How much charge puts NHe⁸⁺'s 3dδ level at −3.125?

An electron in ℝ³ has H = −½Δ − λ(7/r_A + 2/r_B) in atomic units, with A and B fixed 1.2 apart. 3dδ is the lowest level with axial angular momentum 2. We enclose the coupling λ at which its energy is −3.125.

Bounds are rounded outwards (lower ones down, upper ones up), and the denominator ⟨P·WP⟩ is rounded down. Gaps come from the printed bounds.

Put ξ = (r_A+r_B)/1.2, η = (r_B−r_A)/1.2 and ψ = (x+iy)²e^(−1.5ξ)P(ξ,η), with AB along z. Times 2r_Ar_B, the equation becomes LP = λWP, with W = 10.8ξ + 6η ≥ 4.8 and
LP = −(ξ²−1)(P_ξξ − 3P_ξ) − 6ξ(P_ξ − 1.5P) − (1−η²)(P_ηη − 2.25P) + 6ηP_η.
L is symmetric for the weight [(ξ²−1)(1−η²)]²e^(−3ξ), under which ξ and η are independent, with ⟨ξ⟩ = 47/21, ⟨ξ²⟩ = 115/21, ⟨η²⟩ = 1/7, ⟨η⁴⟩ = 1/21, ⟨η⁶⟩ = 5/231 and ⟨η⁸⟩ = 5/429.

λ is the lowest eigenvalue of this problem, and Temple's bound needs a floor ρ under the second. The values of 1/λ are the eigenvalues of the attraction relative to −½Δ + 3.125. For one charge Z they are (2/5)Z times 1/3 (once), 1/4, 1/5, …, from hydrogen's levels at m = 2. By Weyl's inequality, the sum's second is at most A's second plus B's first. So 1/λ₂ ≤ (14/5)(1/4) + (4/5)(1/3), and ρ = 30/29 will do. Adding the two top ones already gives λ ≥ 5/6.

L acts as
L(1) = 2.25 + 9ξ − 2.25η²,
L(η) = 8.25η + 9ξη − 2.25η³,
L(η²) = −2 + 16.25η² + 9ξη² − 2.25η⁴,
so P = 2 + 2η + η² has LP = 2.5 + 18ξ + 16.5η + 18ξη + 11.75η² + 9ξη² − 4.5η³ − 2.25η⁴ and WP = 21.6ξ + 12η + 21.6ξη + 12η² + 10.8ξη² + 6η³.
Then ⟨P·LP⟩/⟨P·WP⟩ ≈ 117.848/133.461, the mean, is between 0.883 and 0.8831, so λ ≤ 0.8831. The residual f = LP − 0.88WP is
2.5 − 1.008ξ + 5.94η − 1.008ξη + 1.19η² − 0.504ξη² − 9.78η³ − 2.25η⁴.
Averaged over η, f² is about 8.1530 − 6.3066ξ + 1.3185ξ², and its exact coefficients give ⟨f²⟩ ≤ 1.26. The variance is at most ⟨f²/W⟩/⟨P·WP⟩, and W ≥ 4.8 puts that under 1.26/(4.8×133.461) ≤ 0.00197. Temple's bound, mean − variance/(ρ − mean), is λ ≥ 0.883 − 0.00197/(30/29 − 0.8831) ≥ 0.869.

Goerisch's device recovers what W ≥ 4.8 wastes: for any polynomial w, ⟨f²/W⟩ ≤ 2⟨fw⟩ − ⟨Ww²⟩ + ⟨(f−Ww)²⟩/4.8. From 0.263 at w = 0, the best w of degrees (0,1) in ξ and η gives 0.260 (λ ≥ 0.8701), (1,2) gives 0.151 (λ ≥ 0.8755), (1,4) gives 0.0680 (λ ≥ 0.8796), (2,6) gives 0.0557 (λ ≥ 0.8802) and (4,8) gives 0.0532 (λ ≥ 0.8803).

At w = 0, dropping any term but the 2 from 2 + 2η + η² leaves [0.497, 0.915] without 2η and [0.794, 0.887] without η².

Lehmann's method maximizes Temple's bound over all P of given degrees in ξ and η, still with ρ = 30/29. The small w has the same degrees as P, and the large w, which the gap refers to, one more in ξ and two more in η. Each row raises whichever degree turns out to help more.
degrees | λ ≥ (small w) | λ ≥ (large w) | λ ≤ | gap/λ | time
(0,0) | 0.585 | 0.832 | 0.914 | 9.3% | 2 ms
(0,1) | 0.838 | 0.872 | 0.887 | 1.7% | 3 ms
(0,2) | 0.8720 | 0.8797 | 0.8830 | 0.37% | 4 ms
(1,2) | 0.8789 | 0.8812 | 0.8825 | 0.15% | 10 ms
(1,3) | 0.88159 | 0.88203 | 0.88225 | 0.025% | 40 ms
(2,3) | 0.881956 | 0.882144 | 0.882224 | 0.0091% | 90 ms
(2,4) | 0.882154 | 0.882195 | 0.882218 | 0.0026% | 0.1 s
(3,4) | 0.8822005 | 0.8822111 | 0.8822163 | 0.00059% | 0.2 s
(4,4) | 0.8822076 | 0.8822137 | 0.8822162 | 0.00028% | 0.3 s

By scaling, charges 7 and 2 at the distance 1.2λ have the energy (−3.125)/λ². By the virial theorem, distance times energy falls as they part, so NHe⁸⁺ at 1.2 has 3dδ below (−3.125)/0.882217 ≤ −3.542.